A Landau-level droplet of six bosons at L = 25 with Gaussian repulsion: bounds from smaller clusters

Six bosons in the plane are restricted to one Landau level, with orbitals of angular momentum 0, 1, 2, … and total angular momentum L = 25, which leaves 612 states. A pair of relative angular momentum m (even) has the energy V_m = (3/4)^m, as for a Gaussian potential in the lowest level. Bound the least interaction energy E.

Bounds are rounded outwards (lower ones down, upper ones up), the certificate's constant down, and the first term of each S(x) up. Gaps come from the printed numbers.

The energy is Σ V_m n_m, where n_m ≥ 0 is the mean number of pairs with that m, so conditions on the n_m bound it from below. The m of the 15 pairs sum to 6/2 times the part of L that isn't in the centre of mass, so Σ m n_m ≤ 6·25/2 = 75, a mean m ≤ 5. The optimum, on the convex hull of V_m, is n₄ = 7.5 and n₆ = 7.5, with V₄ = 81/256 and V₆ = 729/4096, so E ≥ 7.5·(81/256) + 7.5·(729/4096) → 3.70.

The guiding-centre structure factor at wave number √x is a mean square. Averaged over directions, that says S(x) = 3 exp(x/2) + Σ n_m L_m(x) ≥ 0, with Laguerre's L_m. With the first term rounded up, that optimum has S(0.7) ≈ 4.26 + 7.5·(−0.549) + 7.5·(−0.527) ≈ −3.8. Imposing it at 19 points up to x = 5 gives 4.76, at n₂ ≈ 6.62, n₆ ≈ 2.65 and n₈ ≈ 5.73 (rounded afterwards). The rounded certificate is V_m ≥ 0.6804 − 0.0559 m + 0.308 L_m(0.6) for m = 0, 2, …, 24, so E ≥ 15·0.6804 − 0.0559·75 − 0.308·4.05 ≥ 4.76.

Clusters give another bound. Let e_k(M) be the least energy of k particles with angular momentum M. Any k of the six have the same energy per pair as the whole, and a mean internal M ≤ 25(k − 1)/5, so the lower convex hull of e_k over all M ≤ 25 bounds that energy. Only M near the mean are listed, but the hull also takes in the others, bounded by diagonalization or by the hull for k − 1.
k = 3, mean M ≤ 10: for M = 5 to 15, e₃ ≥ 1.6823, 1.3439, 1.3439, 1.166, 0.9005, 0.9005, 0.8258, 0.6022, 0.6022, 0.5769, 0.4028. The hull rests on M = 9 and 12, so E ≥ (15/3)·[(2/3)·0.9005 + (1/3)·0.6022] ≥ 4.00.
k = 4, mean M ≤ 15: for M = 10 to 20, e₄ ≥ 2.7458, 2.5475, 2.2417, 2.2417, 2.0862, 1.8947, 1.6543, 1.6543, 1.5543, 1.4462, 1.2307. The hull rests on M = 12 and 16, so E ≥ (15/6)·[(1/4)·2.2417 + (3/4)·1.6543] ≥ 4.50.
k = 5, mean M ≤ 20: for M = 15 to 25, e₅ ≥ 4.1631, 4.0355, 3.8497, 3.6539, 3.5048, 3.2152, 3.202, 3.0671, 2.8938, 2.7291, 2.5255. The hull rests on M = 20, so E ≥ (15/10)·3.2152 ≥ 4.82.

From above, the best single configuration, in the orbitals 0¹ 5⁵ (exponents are occupations), has n₀, n₂, …, n₁₄ ≈ 2.77, 4.49, 2.73, 1.17, 1.37, 2.46, 0, 0 and, from all its unrounded n_m, E ≤ 6.65. Diagonalization gives 0.95, 4.10, 4.05, 1.83, 1.72, 1.44, 0.70, 0.18 and E ≤ 5.14.
bound | largest matrix | E ≥ | gap/5.14 | time
pairs | 1 | 3.70 | 28% | –
pairs and S(x) | 1 | 4.76 | 7.4% | 5 ms
k = 3 | 27 | 4.00 | 22% | 20 ms
k = 4 | 120 | 4.50 | 12% | 30 ms
k = 5 | 377 | 4.82 | 6.2% | 80 ms

For L = 22 to 27, the best of these methods, rerun at each L, put E in [5.50, 5.72], [5.27, 5.58], [5.05, 5.28], [4.82, 5.14], [4.65, 4.98], [4.49, 4.81].